Certifying the spin gap of a wheel with 6 spokes in the Hubbard model

The seven sites have one orbital each, and the 12 bonds are 1–2–…–7, 1–6, 1–7, 2–7, 3–7, 4–7 and 5–7. The Hamiltonian is H = −t Σ hᵢⱼ + U Σ nᵢ↑nᵢ↓, where hᵢⱼ = Σσ (c†ᵢσ cⱼσ + h.c.) hops along a bond. Here t = 1 and U = 4, so energies are in units of t.

For four electrons in this finite lattice model, E(S) is the lowest energy with total spin S. Which spin lies lowest, and by how much?

Bounds are rounded outwards (lower ones down, upper ones up). Gaps and percentages come from the rounded numbers.

The one-electron levels are −3.646, −1 (twice), 1 (twice), 1.646 and 2, so four free electrons leave an open shell, with two in the two orbitals at −1. That level is spanned by |1⟩ + |2⟩ − |4⟩ − |5⟩ and |1⟩ − |3⟩ − |4⟩ + |6⟩.

S | multiplets | free electrons | E(S) ≤ (numerical eigenvector)
0 | 196 | −9.29 | −7.787
1 | 210 | −9.29 | −8.114
2 | 35 | −4.65 | −4.645

The trial states suggest Δ = E(0) − E(1) ≈ 0.327, but a positive lower bound on Δ needs a lower bound on E(0) above −8.114. We minimize ⟨H⟩ over moments for which ⟨A†B⟩ is a positive semidefinite matrix, and verify the dual solution in interval arithmetic. The sector enters as ⟨A†Z⟩ = 0 for Z = Σnᵢ − 4 and the total Sᶻ − S and S⁺, which annihilate a multiplet's top state. Operators that lead to an impossible sector are set to annihilate the state. Moments are averaged over the 12 permutations of the sites that preserve H. Rung 0 draws A and B from 1, cᵢσ, nᵢ, nᵢ↑nᵢ↓, cᵢ↑cᵢ↓ and the spins Sᵢ, and each later rung adds a family, all together with adjoints, spin-rotated images and i ↔ j.

rung | added | moments | seconds | E(0) ≥ | E(1) ≥ | Δ ≥ | Δ ≤
0 | – | 29 and 49 | 0.07 | −9.292 | −9.292 | −1.178 | 1.505
1 | nᵢ↓cᵢ↑ on the 7 sites | 38 and 67 | 0.08 | −8.774 | −8.262 | −0.660 | 0.475
2 | Sᶻᵢcⱼ↑ + S⁻ᵢcⱼ↓ on the 12 bonds | 85 and 168 | 0.3 | −8.298 | −8.180 | −0.184 | 0.393
3 | Sᶻᵢcₖ↑ + S⁻ᵢcₖ↓ on the 9 pairs i, k two bonds apart | 133 and 283 | 0.6 | −8.146 | −8.150 | −0.032 | 0.363
4 | nᵢcⱼ↑ on the 12 bonds | 207 and 445 | 2.0 | −8.093 | −8.125 | 0.021 | 0.338
5 | c†ⱼ↓cᵢ↑cᵢ↓ on the 12 bonds | 302 and 643 | 3.4 | −8.062 | −8.118 | 0.052 | 0.331
6 | c†ᵢσ cⱼσ′ and cᵢσ cⱼσ′ on the 12 bonds | 325 and 708 | 4.0 | −8.044 | −8.118 | 0.070 | 0.331

Rung 4 is the first to prove Δ > 0, and the last bracket is 80% as wide as the expected gap. For the other spins, a certified diagonalization gives E(2) ≥ −4.646. So the ground state is a triplet, and these bounds put every other spin at least 0.070 higher. Here the sectors are small enough for verified Cholesky factorizations of H − E. With the numerical eigenvectors they give −7.7871 ≤ E(0) ≤ −7.7870 and −8.1148 ≤ E(1) ≤ −8.1147, so 0.3276 ≤ Δ ≤ 0.3278. The differences of each rung's two lower bounds, −0.512, −0.118, 0.004, 0.032, 0.056 and 0.074 from rung 1 on, are only estimates, and rungs 1 and 2 have the sign opposite to the trial states'.

Fixing Sᶻ = 0 alone could never prove this order, since the triplet has such a component too. At rung 6 the bound with no condition on the spin is −8.155, against −8.044 for S = 0.

Some uncertified moments at rung 6, beside the symmetry-averaged trial states', are:

moment | S = 0, optimum | S = 0, trial | S = 1, optimum | S = 1, trial
⟨Sᶻ₁⟩ | 0.000 | 0.000 | 0.173 | 0.173
⟨Sᶻ₇⟩ | 0.000 | 0.000 | −0.037 | −0.037
⟨h₁₂⟩ | 0.757 | 0.741 | 0.772 | 0.772
⟨h₁₇⟩ | 0.711 | 0.715 | 0.716 | 0.716
electrons per orbital at −3.646 | 1.923 | 1.931 | 1.933 | 1.935
electrons per orbital at −1.000 | 0.979 | 0.958 | 0.993 | 0.993
electrons per orbital at 1.000 | 0.037 | 0.039 | 0.021 | 0.020
electrons per orbital at 1.646 | 0.016 | 0.017 | 0.022 | 0.022

For other values of U the first rungs give these lower bounds on Δ.

U | E(1) ≤ | E(0) ≤ | difference | rung 1 | rung 2 | rung 3 | rung 4 | rung 5 | rung 6
−8 | −14.544 | −19.260 | −4.716 | −5.440 | −5.353 | −5.259 | −4.985 | −4.811 | −4.811
−2 | −10.238 | −11.055 | −0.817 | −1.245 | −1.147 | −0.992 | −0.915 | −0.841 | −0.834
1 | −8.917 | −8.780 | 0.137 | −0.219 | −0.055 | 0.013 | 0.032 | 0.042 | 0.059
2 | −8.602 | −8.374 | 0.228 | −0.396 | −0.103 | 0.006 | 0.042 | 0.061 | 0.080
8 | −7.515 | −7.115 | 0.400 | −0.968 | −0.298 | −0.107 | −0.043 | −0.009 | 0.011
16 | −6.974 | −6.535 | 0.439 | −1.281 | −0.416 | −0.195 | −0.127 | −0.087 | −0.052